A spin glass with local fields on the square lattice, repeating every 16 sites

The infinite square lattice consists of the integer points (x, y), with metric R² = x² + y². Spins σ = ±1 have H = −Σ J σσ′ − Σ η σ, with bonds on the pairs at R² = 1. The couplings have periods (4,0) and (0,4). Counting x from 0 along each row, the rows y = 0 to 3 of a cell are abcd, efgh, ijkl, mnop. Two letters name a bond, which may cross into the next cell. Unless listed, J = 1 and η = 0.

Sample 1: J = −1 on ae, bc, bf, eh, gk; η = −1 on b, e, h, n; η = 1 on a, j; η = −2 on d, g, o.
Sample 2: J = −1 on bc, bf, hl, im, ko, mn; η = 1 on a, b, j; η = 2 on g.
Sample 3: J = −1 on cd, cg, fj, gk, ij, lp; η = −1 on d, h; η = 1 on a, n; η = −2 on c, g, k, m.
Sample 4: J = −1 on dp, ei, hl, jn, lp, mn, no; η = 1 on b, d, l; η = −2 on f, i, j; η = 2 on e, n, o.

Bound each sample's ground-state energy per cell, E₀, over all configurations of the infinite lattice.

Per cell, E = −S + 2W, where S is the sum of the strengths |J| and |η|, and W is that sum over the broken (positive) terms. A loop with a negative product of J, or a path [a…b] with a negative product of J and its two end fields, must break one of these terms. If such loops and paths are weighted so that those through each term add to at most its strength, their total weight is at most W. Those tried here repeat no letter, paths have at most 6 terms, and loops must close in the infinite lattice.

Sample 1 has S = 44. Its shortest candidates have 3 terms ([ab], [ad], [eh], [jn]), and the best weights give W ≥ 3. Breaking eh, jn, a in every cell (a single letter is a field) would pay for these, but gives bcon no break. Allowing up to 4, 5 terms (28, 67 candidates) gives 13/2, 7.
The certificate puts weight 1 on [jn], bcon, ehli, [bfg], [dae], [gko], [ampo]. So E₀ ≥ −44 + 2·7 = −30.
Setting σ = −1 on the whole cell breaks ae, bc, bf, eh, gk, a, j, so W = 7 and E₀ = −30. The shortest loops and paths proved 43% of W. A ground state can break terms with spare strength only at zero density, and here these are ab, cd, cg, dh, dp, ef, fj, gh, ij, im, jk, kl, lp, mn, d, h.

Sample 2 has S = 37. Its shortest candidates have 4 terms ([bcg], [bfg], [bfj], abfe, abnm, bcon, ehli, ghlk, ilpm, jkon, klpo), and the best weights give W ≥ 5. Breaking ab, il, kl, no, b in every cell would pay for these, but gives [amij] no break. Allowing up to 5, 6 terms (19, 53 candidates) gives 17/3, 6.
The certificate puts weight 1 on ghlk, ilpm; 1/2 on abfe, abnm, bcon, jkon, [bfg], [bcg], [amnj], [gcokj]. So E₀ ≥ −37 + 2·6 = −25.
Setting σ = +1 on the whole cell breaks bc, bf, hl, im, ko, mn, so W = 6 and E₀ = −25. The shortest loops and paths proved 83% of W. Strength is spare on ad, ae, cd, dh, dp, ef, eh, ei, fg, fj, ij, op, a, g.

Sample 3 has S = 44. Its shortest candidates have 3 terms ([ad], [am], [cd], [cg], [gk], [mn]), and the best weights give W ≥ 5. Breaking am, cg, gk, mn, d in every cell would pay for these, but gives cdpo no break. Allowing up to 4, 5 terms (22, 55 candidates) gives 7, 8.
The certificate puts weight 1 on [ad], [cg], ijnm, klpo, [hgk], [cdpm], [gfjk], [mabn]. So E₀ ≥ −44 + 2·8 = −28.
Setting σ = +1 only on j breaks cd, cg, gk, jk, jn, lp, a, n, so W = 8 and E₀ = −28. The shortest loops and paths proved 63% of W. Strength is spare on ae, bc, bf, co, dh, ef, eh, ei, hl, il, no.

Sample 4 has S = 47. Its shortest candidates have 3 terms ([bf], [ef], [il], [no]), and the best weights give W ≥ 4. Breaking bf, ef, il, no in every cell would pay for these, but gives abnm no break. Allowing up to 4, 5 terms (26, 74 candidates) gives 8, 9.
The certificate puts weight 1 on [bf], [no], abnm, cdpo, efji, ilpm, [ehl], [jko], [dhgf]. So E₀ ≥ −47 + 2·9 = −29.
Setting σ = −1 only on i, j, m, p breaks am, fj, hl, il, jk, no, op, f, so W = 9 and E₀ = −29. The shortest loops and paths proved 44% of W. Strength is spare on ad, ae, bc, cg, gk, jn, kl, e, i, j, n.

All this took 0.2 s, with the cell's loops and paths already listed.